The 3sσ level of FH⁹⁺ at R = 3 bohr

An electron in ℝ³ has H = −½Δ − 9/r_A − 1/r_B in atomic units, with A and B fixed 3 apart. In ξ = (r_A+r_B)/3 and η = (r_B−r_A)/3, 3sσ has axial angular momentum m = 0, 2 nodes in ξ and no node in η. We enclose the 3sσ eigenvalue E.

Bounds are rounded outwards (lower ones down, upper ones up). Gaps and percentages come from the printed numbers, unless stated otherwise.

At R = 0 the level is the 3s state of charge 10, at −50/9. At large R, 3sσ becomes A's n = 3 parabolic state with n₁ = 2, n₂ = 0, at −9/2. The multipole series −9/2 − 1/R + 1/R² − 8/(9R³) estimates −4.7551, without proof.

With E = −(2/9)p², 2r_Ar_B(H−E) splits into
X = −∂(ξ²−1)∂ + p²(ξ²−1) − 30ξ on ξ > 1 and Y = −∂(1−η²)∂ + p²(1−η²) − 24η on |η| < 1.
Let α be X's third eigenvalue, and β Y's lowest. Both grow with p, and they cancel at the p of 3sσ. So any p and λ with α ≥ λ ≥ −β prove E ≥ −(2/9)p², and the reverse inequalities prove the reverse.

For a lower bound take p = 4.67 and λ = 13.8, and put ν = 30/2p = 1500/467 and x = 9.34(ξ−1). Expand in Laguerre functions, f = e^(−x/2) Σ cₖLₖ(x). X is the diagonal 18.68(k+1/2) − ν(ν−1) − 30, plus D†D with D = x d/dx + x/2 − 1033/467. D†D is a sum of squares that link neighbouring k. Dropping the squares that reach k ≥ 4 can only lower X − 13.8. It leaves a diagonal tail ≥ 33.1 and this form, exact in the proof and rounded here:
−41.56c₀² − 22.88c₁² − 4.205c₂² + 14.48c₃² + (2.212c₀ + c₁)² + (1.212c₁ + 2c₂)² + (0.2120c₂ + 3c₃)².
Gaussian elimination, here and below on the exact form, gives the pivots −36.7 (c₀), −20.3 (c₁), 0.130 (c₂), 20.4 (c₃). Each negative one counts an eigenvalue under λ, and with 2 negative pivots, α ≥ 13.8.

On series Σ (2l+1)uₗPₗ(η) of Legendre polynomials, Y + 13.8 has the form Σ [(2l+1)(l²+l−10.2)uₗ² + 24(l+1)(uₗ−uₗ₊₁)² + 21.8089(l+1)(l+2)(uₗ−uₗ₊₂)²/(2l+3)]. Dropping the squares that reach l ≥ 6 leaves a tail ≥ 31.8 and this symmetric 6×6 band matrix:
l | diagonal | to l+1 | to l+2 | pivot
0 | 28.34 | −24 | −14.54 | 28.3
1 | 73.57 | −48 | −26.17 | 53.2
2 | 150.9 | −72 | −37.39 | 75.1
3 | 255.2 | −96 | −48.46 | 105
4 | 341.6 | −120 | – | 118
5 | 386.3 | – | – | 65.7
With no negative pivot, β ≥ −13.8 and E ≥ −(2/9)(4.67)² ≥ −4.85.

For an upper bound keep every square, but set the coefficients with k ≥ 4 or l ≥ 6 to zero, which can only raise α and β. At p = 4.6, λ = 13.1 and ν = 75/23, X − 13.1 gives
−41.27c₀² − 22.87c₁² − 4.472c₂² + 13.93c₃² + (2.261c₀ + c₁)² + (1.261c₁ + 2c₂)² + (0.2609c₂ + 3c₃)² + (−0.7391c₃)²,
with pivots −36.2 (c₀), −20.1 (c₁), −0.0886 (c₂), 30.4 (c₃), so α < 13.1. Y + 13.1 gives Σ [(2l+1)(l²+l−10.9)uₗ² + 24(l+1)(uₗ−uₗ₊₁)² + 21.16(l+1)(l+2)(uₗ−uₗ₊₂)²/(2l+3)], which is about −59 at (u₀, u₁, u₂, u₃, u₄, u₅) = (12, 10, 7, 4, 2, 1). So β < −13.1 and E < −4.70.

Keeping N Laguerre and L Legendre terms, and tuning p, gives these bounds on E. The spreads are the distances between the two bounds on α, and on β, at the true p.
N | L | α spread | β spread | lower | upper | gap/(−E) | time
0 | 0 | – | – | −7.50 | none | – | 5 ms
4 | 2 | 0.0006 | 21 | −6.36 | −3.52 | 60% | 10 ms
4 | 4 | 0.0006 | 5 | −5.41 | −4.56 | 18% | 8 ms
4 | 6 | 0.0006 | 0.5 | −4.810 | −4.739 | 1.5% | 8 ms
4 | 8 | 0.0006 | 0.01 | −4.7502 | −4.7485 | 0.036% | 8 ms
4 | 10 | 0.0006 | 0.0001 | −4.748821 | −4.748730 | 0.0019% | 8 ms
5 | 12 | 1×10⁻⁵ | 4×10⁻⁷ | −4.7487561 | −4.7487545 | 3.4×10⁻⁵% | 9 ms
6 | 12 | 3×10⁻⁷ | 4×10⁻⁷ | −4.748755023 | −4.748754928 | 2.0×10⁻⁶% | 8 ms
The first row, with no squares, solves 10p + 15/p − 225/p² = 54. With long cuts but one whole group of squares omitted, the bound is −5.46 without p²(1−η²) (15% too low), −5.36 without D†D (13% too low) and −5.11 without 24(1−η) (7.6% too low). The estimate −4.7551 was 0.13% too low.

Uncertified, the eigenfunctions of X and Y for 3sσ have ⟨ξ⟩ = 1.505, ⟨ξ²⟩ = 2.430, ⟨η⟩ = 0.908 and ⟨η²⟩ = 0.833. So ⟨1/r_A⟩ = (2/3)(1.505 + 0.908)/(2.430 − 0.833) = 1.01, ⟨1/r_B⟩ = (2/3)(1.505 − 0.908)/(2.430 − 0.833) = 0.249. Their unrounded values give ⟨−½Δ⟩ = 4.56 and, by the virial theorem, dE/dR = 0.062.

Stretching FH⁹⁺ in 3sσ, cuts that reach a gap of 0.01% before rounding give:
R | p | N | L | E
1.5 | 2.3 | 4 | 7 | [−4.8966, −4.8960]
3 | 4.6 | 4 | 9 | [−4.7490, −4.7487]
5 | 7.6 | 4 | 11 | [−4.6665, −4.6662]
8 | 12 | 4 | 13 | [−4.6113, −4.6109]
12 | 18 | 4 | 16 | [−4.5771, −4.5768]
25 | 38 | 4 | 22 | [−4.5387, −4.5383]